From D towards DQG, one inequality at a time: H₂AlSeH, (6e, 6o)

The model geometry is Cs, with these bond lengths in Å: Al–Se 2.36; Al–H1, Al–H2 1.59; Se–H3 1.48. Angles: H1–Al–Se 120°, H3–Se–Al 90°. Dihedral: H1–Al–Se–H3 90°. H is the Coulomb Hamiltonian of 6 electrons in the 6 natural orbitals of a ¹A′ CASSCF/cc-pVDZ solution, with 22 inner orbitals (15 a′, 7 a″) kept full. This finite model is defined by its integrals in double precision, and its lower bounds say nothing about the continuum.

Orbitals (Cs labels; main atomic weights; outer means beyond the valence shells):
1 (a′): mainly s; Se 4s 76%, Al 3p 11%
2 (a′): σ(Al–Se); Se 4p 71%, Al 3p 10%
3 (a′): σ(Se–H3); Se 4p 57%, H3 1s 38%
4 (a′): σ*(Se–H3); H3 1s 44%, Se 4p 41%
5 (a′): partly outer
6 (a′): outer Se d

The determinant Φ with occupations |222000⟩ lies at −2643.4949 hartree. E is H's lowest singlet eigenvalue, in millihartree (mEh) from there, and −E will be called the correlation energy. Starting from the D lower bound, how much does each short violated inequality of type Q or G buy?

Energy bounds are rounded outwards (lower ones down, upper ones up). The gaps and percentages that follow come from the printed numbers.

⟨H⟩ is linear in the one- and two-electron density matrices (the moments), so its minimum under conditions that every state obeys is a lower bound, here certified in interval arithmetic. The minimizing moments are called the optimum. With annihilators a, occupations n = a†a and their total N, ⟨B†B⟩ ≥ 0 for any linear combination B of monomials aa (D), a†a† (Q) or a†a (G). The moments are spin-invariant, and obey the sum rules ⟨X(N − 6)⟩ = ⟨XS_z⟩ = 0 for X = 1 or a†a.

Full CI (175 ¹A′ functions) gives a state Ψ with the leading weights |222000⟩ 0.966, |220200⟩ 0.011, |211101⟩ 0.0037, |202020⟩ 0.0029, |202110⟩ 0.0020, |202002⟩ 0.0020 and occupations 1.996, 1.973, 1.963, 0.038, 0.016, 0.014. Ψ proves E ≤ −43.90 and is numerically exact, so a lower bound's gap to that is its own slack. D gives E ≥ −1721.0, a gap of 3820% of the correlation energy, and DQG gives E ≥ −51.10 (16%, in 0.1 s). Each step below finds a few monomials that expose a violation in the last optimum, imposes the condition on all their combinations (a small block of its matrix), and minimizes again. Progress is given as a share of the way from D to DQG. Moments are uncertified, and those of the D optimum include the occupations 2.768, 0.243, 2.768, 0.183, 0.006, 0.031.

Step 1. The optimum violates G on orbitals 1 [mainly s] and 3 [σ(Se–H3)]. Take B₁ = a†₃↑a₁↓ and B₂ = a†₁↑a₃↓.
rounded mean of | Ψ | D
B₁†B₁ = n₁↓(1−n₃↑) = n₁↓ − n₁↓n₃↑ | 0.018 | −0.369
B₂†B₂ = (1−n₁↑)n₃↓ = n₃↓ − n₁↑n₃↓ | 0.002 | −0.369
B₁†B₂ = a†₁↓a₃↑a†₁↑a₃↓ = −a†₁↑a†₁↓a₃↓a₃↑ | −0.003 | 2.131
The last column's −0.369 for B₁ is already impossible, and the cross term makes it worse. For B = B₁ − B₂, ⟨B†B⟩ = −0.369 − 0.369 − 2×2.131 = −5.000, against 0.026 in Ψ. Then E ≥ −1351.9, up by 369.1, and 22% of the way.

Step 2. The optimum violates G on orbitals 1 [mainly s], 2 [σ(Al–Se)] and 3 [σ(Se–H3)]. Take B₁ = a†₂↓a₁↓ and B₂ = a†₁↑a₃↑.
rounded mean of | Ψ | after step 1
B₁†B₁ = n₁↓(1−n₂↓) = n₁↓ − n₁↓n₂↓ | 0.013 | −0.378
B₂†B₂ = (1−n₁↑)n₃↑ = n₃↑ − n₁↑n₃↑ | 0.002 | −0.392
B₁†B₂ = a†₁↓a₂↓a†₁↑a₃↑ = −a†₁↑a†₁↓a₃↑a₂↓ | 0.000 | 1.182
The last column's −0.392 for B₂ is already impossible, and the cross term makes it worse. For B = B₁ − B₂, ⟨B†B⟩ = −0.378 − 0.392 − 2×1.182 = −3.134, against 0.015 in Ψ. Then E ≥ −1170.5, up by 181.4, and 33% of the way.

Step 3. The optimum violates G on orbitals 1 [mainly s] and 2 [σ(Al–Se)]. Take B₁ = a†₂↓a₁↓ and B₂ = a†₁↑a₂↑.
rounded mean of | Ψ | after step 2
B₁†B₁ = n₁↓(1−n₂↓) = n₁↓ − n₁↓n₂↓ | 0.013 | 0.000
B₂†B₂ = (1−n₁↑)n₂↑ = n₂↑ − n₁↑n₂↑ | 0.002 | −0.167
B₁†B₂ = a†₁↓a₂↓a†₁↑a₂↑ = a†₁↑a†₁↓a₂↓a₂↑ | 0.002 | −0.736
The last column's −0.167 for B₂ is already impossible, and the cross term makes it worse. For B = B₁ + B₂, ⟨B†B⟩ = 0.000 − 0.167 − 2×0.736 = −1.639, against 0.019 in Ψ. Then E ≥ −1104.5, up by 66.0, and 37% of the way.

Step 4. The optimum violates G on orbitals 2 [σ(Al–Se)] and 3 [σ(Se–H3)]. Take B₁ = a†₂↑a₃↓ and B₂ = a†₃↑a₃↓.
rounded mean of | Ψ | after step 3
B₁†B₁ = (1−n₂↑)n₃↓ = n₃↓ − n₂↑n₃↓ | 0.011 | 0.001
B₂†B₂ = (1−n₃↑)n₃↓ = n₃↓ − n₃↑n₃↓ | 0.004 | −0.240
B₁†B₂ = −n₃↓a†₃↑a₂↑ | 0.001 | −0.723
The last column's −0.240 for B₂ is already impossible, and the cross term makes it worse. For B = B₁ + B₂, ⟨B†B⟩ = 0.001 − 0.240 − 2×0.723 = −1.685, against 0.017 in Ψ. Then E ≥ −1059.6, up by 44.9, and 40% of the way.

Step 5. The optimum violates Q on orbitals 2 [σ(Al–Se)] and 3 [σ(Se–H3)]. Take B₁ = a†₃↑a†₃↓ and B₂ = a†₂↑a†₂↓.
rounded mean of | Ψ | after step 4
B₁†B₁ = (1−n₃↑)(1−n₃↓) = 1 − n₃↑ − n₃↓ + n₃↑n₃↓ | 0.015 | −0.055
B₂†B₂ = (1−n₂↑)(1−n₂↓) = 1 − n₂↑ − n₂↓ + n₂↑n₂↓ | 0.009 | −0.114
B₁†B₂ = a₃↓a₃↑a†₂↑a†₂↓ = a†₂↑a†₂↓a₃↓a₃↑ | 0.004 | −0.548
The last column's −0.114 for B₂ is already impossible, and the cross term makes it worse. For B = B₁ + B₂, ⟨B†B⟩ = −0.055 − 0.114 − 2×0.548 = −1.265, against 0.032 in Ψ. Then E ≥ −996.9, up by 62.7, and 43% of the way.

Step 6. The optimum violates G on orbitals 1 [mainly s], 3 [σ(Se–H3)] and 4 [σ*(Se–H3)]. Take B₁ = a†₁↑a₃↑ and B₂ = a†₃↓a₄↓.
rounded mean of | Ψ | after step 5
B₁†B₁ = (1−n₁↑)n₃↑ = n₃↑ − n₁↑n₃↑ | 0.002 | 0.000
B₂†B₂ = (1−n₃↓)n₄↓ = n₄↓ − n₃↓n₄↓ | 0.015 | −0.014
B₁†B₂ = a†₃↑a₁↑a†₃↓a₄↓ = a†₃↑a†₃↓a₄↓a₁↑ | 0.000 | 0.468
The last column's −0.014 for B₂ is already impossible, and the cross term makes it worse. For B = B₁ − B₂, ⟨B†B⟩ = 0.000 − 0.014 − 2×0.468 = −0.950, against 0.017 in Ψ. Then E ≥ −917.6, up by 79.3, and 48% of the way.

Step 7. The optimum violates Q on orbitals 1 [mainly s] and 3 [σ(Se–H3)]. Take B₁ = a†₃↑a†₃↓ and B₂ = a†₁↑a†₃↓.
rounded mean of | Ψ | after step 6
B₁†B₁ = (1−n₃↑)(1−n₃↓) = 1 − n₃↑ − n₃↓ + n₃↑n₃↓ | 0.015 | 0.000
B₂†B₂ = (1−n₁↑)(1−n₃↓) = 1 − n₁↑ − n₃↓ + n₁↑n₃↓ | 0.001 | −0.186
B₁†B₂ = −(1 − n₃↓)a†₁↑a₃↑ | 0.001 | −0.527
The last column's −0.186 for B₂ is already impossible, and the cross term makes it worse. For B = B₁ + B₂, ⟨B†B⟩ = 0.000 − 0.186 − 2×0.527 = −1.240, against 0.018 in Ψ. Then E ≥ −810.8, up by 106.8, and 55% of the way.

Step 8. The optimum violates G on orbitals 1 [mainly s], 2 [σ(Al–Se)] and 3 [σ(Se–H3)]. Take B₁ = a†₃↑a₂↑ and B₂ = a†₁↑a₂↑.
rounded mean of | Ψ | after step 7
B₁†B₁ = n₂↑(1−n₃↑) = n₂↑ − n₂↑n₃↑ | 0.016 | 0.108
B₂†B₂ = (1−n₁↑)n₂↑ = n₂↑ − n₁↑n₂↑ | 0.002 | 0.003
B₁†B₂ = −n₂↑a†₁↑a₃↑ | 0.000 | −0.519
In the last column the cross term's size exceeds the Cauchy–Schwarz limit √(0.108×0.003) = 0.018. For B = B₁ + B₂, ⟨B†B⟩ = 0.108 + 0.003 − 2×0.519 = −0.927, against 0.018 in Ψ. Then E ≥ −793.7, up by 17.1, and 56% of the way.

Step 9. The optimum violates G on orbitals 1 [mainly s], 2 [σ(Al–Se)] and 3 [σ(Se–H3)]. Take B₁ = a†₂↑a₃↑ and B₂ = a†₁↑a₃↑.
rounded mean of | Ψ | after step 8
B₁†B₁ = (1−n₂↑)n₃↑ = n₃↑ − n₂↑n₃↑ | 0.011 | 0.190
B₂†B₂ = (1−n₁↑)n₃↑ = n₃↑ − n₁↑n₃↑ | 0.002 | 0.005
B₁†B₂ = −n₃↑a†₁↑a₂↑ | 0.000 | 0.640
In the last column the cross term's size exceeds the Cauchy–Schwarz limit √(0.190×0.005) = 0.031. For B = B₁ − B₂, ⟨B†B⟩ = 0.190 + 0.005 − 2×0.640 = −1.085, against 0.013 in Ψ. Then E ≥ −749.2, up by 44.5, and 58% of the way.

Step 10. The optimum violates G on orbitals 1 [mainly s], 2 [σ(Al–Se)] and 3 [σ(Se–H3)]. Take B₁ = a†₂↑a₁↑ and B₂ = a†₃↑a₁↑.
rounded mean of | Ψ | after step 9
B₁†B₁ = n₁↑(1−n₂↑) = n₁↑ − n₁↑n₂↑ | 0.013 | 0.075
B₂†B₂ = n₁↑(1−n₃↑) = n₁↑ − n₁↑n₃↑ | 0.018 | 0.021
B₁†B₂ = −n₁↑a†₃↑a₂↑ | 0.000 | 0.687
In the last column the cross term's size exceeds the Cauchy–Schwarz limit √(0.075×0.021) = 0.040. For B = B₁ − B₂, ⟨B†B⟩ = 0.075 + 0.021 − 2×0.687 = −1.278, against 0.031 in Ψ. Then E ≥ −723.7, up by 25.5, and 60% of the way.

Some later steps, taken in the same way:
step | type | the block's lowest eigenvalue | E ≥ | of the way | gap over −E
15 | Q | −0.49 | −611.2 | 66% | 1292%
20 | Q | −0.16 | −504.6 | 73% | 1049%
30 | G | −0.13 | −413.5 | 78% | 842%
40 | Q | −0.097 | −368.3 | 81% | 739%

At step 10, withdrawing the block of step 1, 2, 3, 4, 5, 6, 7, 8, 9 or 10 would cost 137.4, under 0.1, 92.6, 3.4, 8.3, 33.3, 65.1, 51.4, 39.1 or 25.5 mEh. After step 40, the whole matrices still have an eigenvalue of −0.44 in Q and −1.0 in G.